Order of two Bloch levels at k = (1, 0, 0) in a body-centred tetragonal lattice with space group I4₁22

A particle in the infinite continuum has H = −∇² + V, with

V = −0.6 C₁ + 0.2 C₂
C₁ = sin x sin y
C₂ = cos(2x + y) sin z − cos(2x − y) cos z − cos(x + 2y) sin z − cos(x − 2y) cos z

The coordinates are the phases bᵢ·r of the conventional cell's reciprocal basis, so ∇² = ∂x² + ∂y² + 1.5∂z², with energies in units of ħ²b₁²/2m. Reciprocal vectors G = (h, j, l) have integer entries with h + j + l even, and |G|² = h² + j² + 1.5l².

At Bloch vector k = (1, 0, 0), sector A is even under (x, y, z) → (y, −x + π, z + π/2), and odd under (−y, −x, −z). Sector B is even under (−x, −y, z), and odd under (y, x, −z). Bound their lowest levels, E_A and E_B, and Δ = E_B − E_A.

Bounds are rounded outwards (lower ones down, upper ones up), and each term in a sum's upper bound is rounded up. Percentages, and bounds on Δ for this V, come from the printed numbers.

Term by term V ≥ −(0.6×1 + 0.2×4) = −1.4, and subdividing the cell proves V ≥ v = −0.667.

Sector A has symmetrized waves of kinetic energy 1, 3.5, 5, …, of which four are needed.

function | kinetic energy t | mean square
f₁ = sin x + sin y | 1 | 1
f₂ = cos 2x sin y + sin x cos 2y | 5 | 1/2
f₃ = sin 2x cos z + sin 2x sin z + sin 2y cos z − sin 2y sin z | 5.5 | 1
f₄ = sin(3x + y) sin z − sin(3x − y) cos z − sin(x + 3y) sin z + sin(x − 3y) cos z | 11.5 | 1

C₁f₁ = (1/2) f₁ − (1/2) f₂
C₂f₁ = −(1/2) f₃ + (1/2) f₄
Vf₁ = −0.3 f₁ + 0.3 f₂ − 0.1 f₃ + 0.1 f₄

So f₁ has energy θ = 1 − 0.3 = 0.7, and squared couplings (after normalization) w₂ = 0.3²/2 = 0.045, w₃ = 0.1² = 0.01 and w₄ = 0.1² = 0.01. Orthogonal to f₁, H ≥ t + v ≥ 3.5 − 0.667 = 2.833. By the Schur complement, any E below 2.833 with Σ w/(t + v − E) ≤ θ − E is a lower bound. At E = 0.684 the sum is 0.045/3.649 + 0.01/4.149 + 0.01/10.149 ≤ 0.0124 + 0.0025 + 0.0010 = 0.0159, and θ − E = 0.016, so E_A ≥ 0.684. Temple's inequality, with variance Σw = 0.065 and the second level at least 2.833, gives 0.7 − 0.065/2.133 ≥ 0.669. V averages −0.15 in f₂, so f₁ + u f₂ has energy (0.7 + 0.3 u + 2.425 u²)/(1 + 0.5 u²), and u = −0.072 gives E_A ≤ 0.690.

Sector B starts at t = 1, 1.5, 3.5, …, of which nine are needed.

function | t | mean square
g₁ = cos x − cos y | 1 | 1
g₂ = cos(x + y) sin z | 3.5 | 1/4
g₃ = cos(2x + y) − cos(x + 2y) | 5 | 1
g₄ = cos(2x − y) − cos(x − 2y) | 5 | 1
g₅ = cos 2x cos z − cos 2y cos z | 5.5 | 1/2
g₆ = cos 2x sin z + cos 2y sin z | 5.5 | 1/2
g₇ = cos(2x + 2y) sin z | 9.5 | 1/4
g₈ = cos(3x + y) sin z + cos(x + 3y) sin z | 11.5 | 1/2
g₉ = cos(3x − y) cos z − cos(x − 3y) cos z | 11.5 | 1/2

C₁g₁ = −(1/4) g₃ + (1/4) g₄
C₂g₁ = g₂ + (1/2) g₅ − (1/2) g₆ − g₇ + (1/2) g₈ − (1/2) g₉
Vg₁ = 0.2 g₂ + 0.15 g₃ − 0.15 g₄ + 0.1 g₅ − 0.1 g₆ − 0.2 g₇ + 0.1 g₈ − 0.1 g₉

Here θ = 1, and w₂ = 0.2²/4 = 0.01, w₃ = 0.15² = 0.0225, w₄ = 0.15² = 0.0225, w₅ = 0.1²/2 = 0.005, w₆ = 0.1²/2 = 0.005, w₇ = 0.2²/4 = 0.01, w₈ = 0.1²/2 = 0.005 and w₉ = 0.1²/2 = 0.005. E must stay below 1.5 − 0.667 = 0.833. At E = 0.83 the sum is 0.01/2.003 + 0.045/3.503 + 0.01/4.003 + 0.01/8.003 + 0.01/10.003 ≤ 0.005 + 0.013 + 0.003 + 0.002 + 0.001 = 0.024, and θ − E = 0.17, so E_B ≥ 0.83. Temple fails, as 0.833 ≤ θ. V averages 0.15 in g₃, so g₁ + u g₃ has energy (1 + 0.3 u + 5.15 u²)/(1 + u²), and u = −0.036 gives E_B ≤ 1.00.

So far 0.14 ≤ Δ ≤ 0.316, which already puts A lower. Now let P project on a sector's n functions of least kinetic energy, listed above or not. Ritz's upper bound ignores the rest. Schur's lower bound keeps the couplings to them, but lowers V to −0.667 among them. Aronszajn's lowers W = V + 0.667 ≥ 0 to WP(PWP)⁻¹PW, and also bounds the second level, which Temple's inequality needs.

sector | n | Ritz (upper) | Schur | Aronszajn | Temple | (upper − best lower)/splitting | time
A | 1 | 0.700 | 0.684 | 0.684 | 0.669 | 5.4% | 3 ms
A | 3 | 0.6892 | 0.6859 | 0.6860 | 0.6823 | 1.1% | 3 ms
A | 7 | 0.68722 | 0.68622 | 0.68623 | 0.68360 | 0.34% | 3 ms
A | 17 | 0.6862901 | 0.6862885 | 0.6862885 | 0.6862794 | 0.00054% | 3 ms
B | 1 | 1.00 | 0.83 | 0.83 | no bound | 58% | 3 ms
B | 4 | 0.996 | 0.977 | 0.978 | 0.828 | 6.1% | 4 ms
B | 10 | 0.9827 | 0.9802 | 0.9802 | 0.9381 | 0.85% | 4 ms
B | 23 | 0.9804486 | 0.9804421 | 0.9804422 | 0.9802072 | 0.0022% | 6 ms
B | 54 | 0.98044268 | 0.98044243 | 0.98044243 | 0.98042959 | 8.5×10⁻⁵% | 9 ms

Hence 0.29415233 ≤ Δ ≤ 0.29415418, and A is lower. Among all the levels at this k (uncertified), E_A is band 1 and E_B is shared by bands 2 and 3.

First-order perturbation theory gives Δ = 0.3. Second order gives 0.7 − 0.045/4 − 0.01/4.5 − 0.01/10.5 ≈ 0.685575 for A, which is provably too low, by about 0.24% of |Δ|. For B it gives 1 − 0.01/2.5 − 0.045/4 − 0.01/4.5 − 0.01/8.5 − 0.01/10.5 ≈ 0.980399, which is provably too low, by about 0.015% of |Δ|.

With λV in place of V, the two unrounded second-order sums predict Δ ≈ 0.3 λ − 0.005176 λ².

λ | predicted | certified Δ
−1 | −0.305 | [−0.306, −0.305]
0.25 | 0.0747 | [0.0746, 0.0747]
0.5 | 0.149 | [0.148, 0.149]
1 | 0.295 | [0.294, 0.295]
2 | 0.579 | [0.571, 0.572]
4 | 1.12 | [1.00, 1.01]